Stark shift of diiodoamine at 15 kV/cm

Treat diiodoamine (SMILES INI) as a rigid rotor with principal axes a, b and c, ignoring nuclear spin and any torsion or inversion (whose tunnelling can average away a component of a real dipole). Its calculated dipole (B3LYP/def2-TZVPPD) is 0.96 D along the c axis. With no angular momentum about the field, a state is a function of the field's direction n = (x, y, z) in the frame (a, b, c). In GHz, with its rounded rotational constants, a coupling of 0.5034 per D·kV/cm and L = −i n×∇ on the unit sphere,

H = 25.32 L_x² + 0.6329 L_y² + 0.6186 L_z² − 7.25z.

Bound its lowest eigenvalue E, and how well 15 kV/cm orients the dipole. All claims are about this model, not about experiment.

Bounds, including derived ones and any figure marked "at least", are rounded outwards (lower ones down, upper ones up). Gaps and percentages come from the printed bounds.

The field term alone gives E ≥ −7.25. To use the kinetic energy, take Barta's bound E ≥ min Hψ/ψ with ψ = exp(k·n). The linear part of this local energy is (25.9529k_z − 7.25)z, when k_x = k_y = 0, and the rest is −25.32(n×k)_x² − 0.6329(n×k)_y² − 0.6186(n×k)_z². Cancelling the linear part, with k ≈ (0, 0, 0.279), proves E ≥ −1.98. The better choice k = (0, 0, 0.24) has

Hψ/ψ ≈ −1.0213z − 0.0365x² − 1.4584y².

Add 1.459(x² + y² + z² − 1), which is zero, and complete the squares:

1.423x² + 0.000568y² + 1.459(z − 0.35)² − 1.6377.

Done in exact fractions, this gives E ≥ −1.638.

From above, k = (0, 0, 0.27) has |⟨n⟩| = coth 2|k| − 1/(2|k|) = 0.17660, with |k| = 0.27000, and energy (0.17660/0.27000)(12.97645·0.27² − 7.25·0.27). Hence E ≤ −0.661.

For a convergent ladder, keep the spherical harmonics up to J, and within the rest replace the field term by its minimum, −7.25. That lowers H and leaves only shell J + 1 coupled; higher shells lie above 0.6186(J + 2)(J + 3) − 7.25. At J = 0 the coupled levels solve E = −7.25²/[3(18.703 − E)], the rest of shell 1 lies at −5.998 and 18.689, and the bound is the least of all these.

J | lower | Ritz (upper) | gap/|E| | time
0 | −6.0 | 0 | 880% | 4 ms
1 | −3.7 | −0.6 | 455% | 4 ms
2 | −0.6825 | −0.6806 | 0.28% | 5 ms
3 | −0.682060 | −0.682018 | 0.0062% | 5 ms
4 | −0.68203831 | −0.68203797 | 5.0×10⁻⁵% | 6 ms
5 | −0.68203826 | −0.68203824 | 2.9×10⁻⁶% | 8 ms

So the exponentials miss E by 140% from below and 3.1% from above, and the ladder passes them at J = 2 and J = 2. Second-order perturbation theory, −(7.25²/25.9529)/3 = −0.67510, is too high by at least 0.0069. Harmonic libration about the field, with quanta 3.029 and 19.16, gives half their sum less 7.25, or 3.8445, too high by at least 4.5.

E is concave in the field, and its slope against the relative field is −7.25⟨cos⟩, for the angle between dipole and field. At 14.85 and 15.15 kV/cm it is at least −0.66838 and −0.69585, against at most −0.68203 midway. So (−0.66838 + 0.68203)/0.01 ≤ 7.25⟨cos⟩ ≤ (−0.68203 + 0.69585)/0.01, and for diiodoamine ⟨cos⟩ lies in [0.1882, 0.1907]. The next eigenvalue of this H, 1.2515 above E without a field, lies in [0.8597770, 0.8597771] by the last row's matrices, which is 1.54181 to 1.54182 above it.

Gaps and ratios use the printed bounds unless stated. Intermediate decimals and uncertified values are each rounded from full precision, but the libration estimate uses the printed ones. The comparisons with E use the table's best bounds, which are tighter than the worked exponentials'.